Closed-walk bounds for the Γ-matrix Kitaev model on the deltoidal trihexagonal lattice, K = (1, 1)

Eight-level systems, each with seven anticommuting Hermitian matrices Γ that square to 1, sit on the infinite deltoidal trihexagonal lattice (the dual of the tiling 3.4.6.4). Its 2D cell has six sites (A, B1 to B3, C1, C2), and B1(−1,1) is B1 shifted by (−1,1) cells. Each cell's twelve bonds form two symmetry classes:
class 1, K₁ = 1: A–B1, A–B1(−1,1), A–B2, A–B2(−1,0), A–B3, A–B3(0,1) (making a connected net)
class 2, K₂ = 1: B1–C1, B1–C2, B2–C1(0,1), B2–C2, B3–C1, B3–C2(−1,0) (making a connected net)
A site uses a different Γ for each of its bonds in H = Σ K ΓᵢΓⱼ. Bound the ground-state energy per site, e, without assuming a flux sector.

Bounds are rounded outwards (lower ones down, upper ones up), and any percentage after “over” down. Gaps come from the printed bounds.

Kitaev's mapping turns H into free Majorana fermions with conserved bond signs uᵢⱼ = −uⱼᵢ = ±1. For the best signs, e = −⟨|ε|⟩/2, averaged over the eigenvalues ε of Mᵢⱼ = iKuᵢⱼ. Row sums show |ε| ≤ 6. The moments μₙ = ⟨εⁿ⟩ count closed walks, and odd loops cancel against their reverses. Let w₁, w₂, w₃, w₄ be the mean product of iu around these loops, from −1 (π flux) to 1:
w₁: A–B1–C1–B3, six squares a cell
w₂: A–B1–C2–B3(1,0)–A(1,0)–B2, six hexagons a cell
w₃: A–B2–C2–B1–C1–B3, six hexagons a cell
w₄: A–B2–A(1,0)–B1(0,1)–A(0,1)–B3(0,1), two hexagons a cell
With ΣK² = 6 at A, 4 at B1 and 3 at C1,
  μ₂ = 4
  μ₄ = 30 + 8w₁
  μ₆ = 276 + 156w₁ + 12w₂ + 12w₃ + 4w₄
  μ₈ = 2810 + 2400w₁ + 352w₂ + 304w₃ + 128w₄ + 224v
where −1 ≤ v ≤ 1 averages the 69 further loops a cell that 8 steps can trace.

Cauchy–Schwarz gives e ≥ −√μ₂/2 ≥ −1.0000. An even polynomial that touches t = |ε| from above at 3/2 and 3 uses more:
  8019 + 6075t² − 432t⁴ + 16t⁶ − 13122t = (2t − 3)²(t − 3)²(99 + 36t + 4t²) ≥ 0.
Averaging gives 13122⟨|ε|⟩ ≤ 23775 − 960w₁ + 192w₂ + 192w₃ + 64w₄, which is at most 25183, at w₁ = −1, w₂ = 1, w₃ = 1 and w₄ = 1. So e ≥ −25183/26244 > −0.9596.

For a trial sector, take u = 1 along each bond as listed, but −1 on A–B3(0,1), B1–C1 and B2–C2, repeated in every cell. Then w₁ = −1, w₂ = 1, w₃ = 1 and w₄ = −1, and this sector has μ₄ = 22 and μ₆ = 140. Hölder's inequality gives e ≤ −√(μ₂³/μ₄)/2 ≤ −0.8528, and polynomials under |ε| of degree 8, 12 and 60 give −0.9148, −0.9311 and −0.9401. An uncertified band sum is −0.9403.

Any even polynomial above |ε| on [0, 6] bounds e from below once every loop is given its worst flux. A linear program picks one of each degree, and Sturm's theorem checks it. An entry keeps the bound of an earlier polynomial, of the same or a lower degree, where that is higher. The last two columns describe the uncertified optimum, and like the gap they use the loop relations.
degree | loop types | e ≥ | with loop relations | relative gap to −0.9401 | touches at t | w₁, w₂, w₃, w₄
2 | 0 | −1.0000 | −1.0000 | 6.4% | 2.0 | –
4 | 1 | −0.9881 | −0.9881 | 5.1% | 2.0, 6.0 | −1
6 | 4 | −0.9586 | −0.9514 | 1.2% | 1.4, 2.6 | −1, 1, 1, −1
8 | 14 | −0.9586 | −0.9503 | 1.1% | 1.3, 2.6, 6.0 | −1, 1, 1, −1
10 | 48 | −0.9586 | −0.9447 | 0.49% | 1.1, 2.3, 3.0 | −0.98, 1, 1, −0.98
12 | 241 | −0.9586 | −0.9441 | 0.43% | 1.1, 2.2, 2.9, 6.0 | −0.99, 1, 1, −0.99
Loops of types 1 and 2 merge into one of type 4, whose sign is their product. That relation requires −w₁ + w₂ + w₄ ≤ 1. Without the relations, the optimum at degree 6 has w₁ = −1, w₂ = 1 and w₄ = 1, which makes the left side 3.

The best lower bound is the table's entry for degree 12 with loop relations, from a separate polynomial that isn't printed. So −0.9441 ≤ e ≤ −0.9401. At degree 12 with the loop relations, w₁ ≥ −0.87 would force e ≥ −0.9397, so over 93% of those squares have π flux; and w₂ ≤ 0.8 would force e ≥ −0.9399, so over 90% of those hexagons have zero flux; and w₃ ≤ 0.81 would force e ≥ −0.9399, so over 90% of those hexagons have zero flux. Only w₁, w₂ and w₃ were tested in this way.